A particle in a polyiamond of 41 triangles

·· ·· ▲A ▼B ▲C ▼D ▲E ·· ·· ·· ·· ··
·· ·· ▼F ▲G ▼H ▲I ▼J ▲K ▼L ▲M ·· ··
·· ·· ▲N ▼O ▲P ▼Q ▲R ▼S ▲T ▼U ▲V ▼W
▼X ▲Y ▼Z ▲a ▼b ▲c ▼d ▲e ▼f ▲g ▼h ··
·· ·· ▲i ▼j ▲k ▼l ▲m ▼n ▲o ·· ·· ··

These equilateral triangles of side 1 are joined along their common edges. Bound the lowest eigenvalue λ₁ of the continuum −∇² with hard walls. Which corners limit the accuracy?

Bounds are rounded outwards (lower ones down, upper ones up), and the tabulated levels μ are rounded down. Gaps come from the printed bounds.

The area is 41√3/4, so Faber–Krahn gives λ₁ ≥ 1.023. Along the three lattice directions, chord lengths ℓ are at most (6, 5, 5) in b; (5, 5, 5) in P and Q; (6, 5, 4) in c, d and e. Each chord costs at least π²/ℓ², |∇ψ|² is 2/3 of the three squared derivatives' sum, and no triangle, listed or not, has a smaller Σ1/ℓ² than the first, so λ₁ ≥ (2π²/3)(1/36 + 1/25 + 1/25) ≥ 0.7091.

Crouzeix–Raviart functions are linear on each triangle and match only at edge midpoints. Their lowest level μ obeys μu = 16u − 4s, where s sums u over the other edges of an edge's two triangles. By Collatz–Wielandt, the largest s/u for any positive u on the 51 inner edges bounds μ from below:

edge | u | s | s/u ≤
AB | 9 | 11 + 20 = 31 | 3.445
AF | 11 | 9 + 31 = 40 | 3.637
BC | 20 | 9 + 22 + 43 = 74 | 3.700
CD | 22 | 20 + 43 + 16 = 79 | 3.591
CH | 43 | 20 + 22 + 52 + 66 = 160 | 3.721
DE | 16 | 22 + 37 = 59 | 3.688
EJ | 37 | 16 + 65 + 55 = 136 | 3.676
FG | 31 | 11 + 52 + 52 = 115 | 3.710
GH | 52 | 43 + 31 + 52 + 66 = 192 | 3.693
GO | 52 | 31 + 52 + 40 + 70 = 193 | 3.712
HI | 66 | 43 + 52 + 65 + 84 = 244 | 3.697
IJ | 65 | 37 + 66 + 84 + 55 = 242 | 3.724
IQ | 84 | 66 + 65 + 88 + 93 = 312 | 3.715
JK | 55 | 37 + 65 + 37 + 66 = 205 | 3.728
KL | 37 | 55 + 66 + 17 = 138 | 3.730
KS | 66 | 55 + 37 + 85 + 69 = 246 | 3.728
LM | 17 | 37 + 25 = 62 | 3.648
MU | 25 | 17 + 48 + 27 = 92 | 3.680
NO | 40 | 52 + 27 + 70 = 149 | 3.725
NZ | 27 | 40 + 20 + 40 = 100 | 3.704
OP | 70 | 52 + 40 + 88 + 80 = 260 | 3.715
PQ | 88 | 84 + 70 + 80 + 93 = 327 | 3.716
Pb | 80 | 70 + 88 + 63 + 76 = 297 | 3.713
QR | 93 | 84 + 88 + 85 + 89 = 346 | 3.721
RS | 85 | 66 + 93 + 89 + 69 = 317 | 3.730
Rd | 89 | 93 + 85 + 80 + 74 = 332 | 3.731
ST | 69 | 66 + 85 + 48 + 57 = 256 | 3.711
TU | 48 | 25 + 69 + 57 + 27 = 178 | 3.709
Tf | 57 | 69 + 48 + 58 + 35 = 210 | 3.685
UV | 27 | 25 + 48 + 11 + 14 = 98 | 3.630
VW | 11 | 27 + 14 = 41 | 3.728
Vh | 14 | 27 + 11 + 14 = 52 | 3.715
XY | 6 | 20 | 3.334
YZ | 20 | 27 + 6 + 40 = 73 | 3.650
Za | 40 | 27 + 20 + 63 + 39 = 149 | 3.725
ab | 63 | 80 + 40 + 39 + 76 = 235 | 3.731
aj | 39 | 40 + 63 + 17 + 24 = 144 | 3.693
bc | 76 | 80 + 63 + 80 + 59 = 282 | 3.711
cd | 80 | 89 + 76 + 59 + 74 = 298 | 3.725
cl | 59 | 76 + 80 + 31 + 32 = 219 | 3.712
de | 74 | 89 + 80 + 58 + 49 = 276 | 3.730
ef | 58 | 57 + 74 + 49 + 35 = 215 | 3.707
en | 49 | 74 + 58 + 28 + 21 = 181 | 3.694
fg | 35 | 57 + 58 + 14 = 129 | 3.686
gh | 14 | 14 + 35 = 49 | 3.500
ij | 17 | 39 + 24 = 63 | 3.706
jk | 24 | 39 + 17 + 31 = 87 | 3.625
kl | 31 | 59 + 24 + 32 = 115 | 3.710
lm | 32 | 59 + 31 + 28 = 118 | 3.688
mn | 28 | 49 + 32 + 21 = 102 | 3.643
no | 21 | 49 + 28 = 77 | 3.667

So μ ≥ 16 − 4×332/89 = 96/89, from Rd. Liu's bound 1/λ₁ ≤ 1/μ + (0.1893h)² allows for what such functions miss on triangles of side h. With h = 1 it gives λ₁ ≥ 1.038. From above, take a continuous piecewise linear ψ with these values on the lattice with h = 1/2, where dots lie on the wall:

             ·   ·   ·   ·   ·
           ·   2   4   5   4   ·
         ·   2   6   9   9   7   ·   ·   ·
           ·   5  11  14  14  11   7   4   ·
             ·  10  15  18  17  14   9   5   ·   ·   ·
           ·   7  14  19  20  18  14   9   4   1   ·
 ·   ·   ·   5  11  17  19  19  16  11   6   3   ·
   ·   0   2   7  12  16  17  15  10   5   3   ·
     ·   ·   ·   7  10  12  11   8   ·   ·   ·
           ·   2   5   6   6   5   2   ·
         ·   ·   ·   ·   ·   ·   ·   ·   ·

With Σψ² = 7188 and Σψψ′ = 19799 over neighbouring pairs, λ₁ ≤ 32(21564 − 19799)/(21564 + 19799) ≤ 1.366. On finer meshes, the same two methods give:

h | edges | μ | lower | upper | gap/upper | time
1/2 | 225 | 1.229 | 1.215 | 1.354 | 10% | 10 ms
1/4 | 942 | 1.261 | 1.257 | 1.307 | 3.8% | 20 ms
1/8 | 3852 | 1.273 | 1.272 | 1.291 | 1.5% | 60 ms
1/16 | 15576 | 1.27818 | 1.2779 | 1.2848 | 0.54% | 0.7 s (also bounding λ₂ to λ₅)

The finest mesh also proves λ₂ ≥ ρ = 2.95. For a normalized trial state u of energy Λ < ρ and a field σ with div σ = −Λu, let η² = ∫|σ − ∇u|². Lehmann–Goerisch gives 1/λ₁ ≤ 1/Λ + ρη²/(Λ²(ρ − Λ)).

degree | triangles | η² | lower | upper Λ | gap/upper | time
2 | 164 | 0.0123 | 1.268 | 1.2901 | 1.7% | 10 ms
4 | 164 | 0.0030 | 1.2779 | 1.2832 | 0.41% | 30 ms
2 | 292, graded | 0.0017 | 1.2798 | 1.2829 | 0.24% | 20 ms
4 | 420, graded | 1.42×10⁻⁵ | 1.281306 | 1.281332 | 0.0020% | 70 ms

At a corner of angle θ, ψ grows as r to the power 180°/θ. With degree 4 and no grading, the small triangles that touch singular corners hold these shares of η²:

corner shared by | angle | exponent | share
efgno | 300° | 3/5 | 51.4%
YZaij | 300° | 3/5 | 26.1%
EJKL | 240° | 3/4 | 10.2%
FGNO | 240° | 3/4 | 8.7%
MUVW | 240° | 3/4 | 2.0%
NXYZ | 240° | 3/4 | 1.1%
the other six together | – | – | 0.1%

The rest of the mesh holds 0.4%.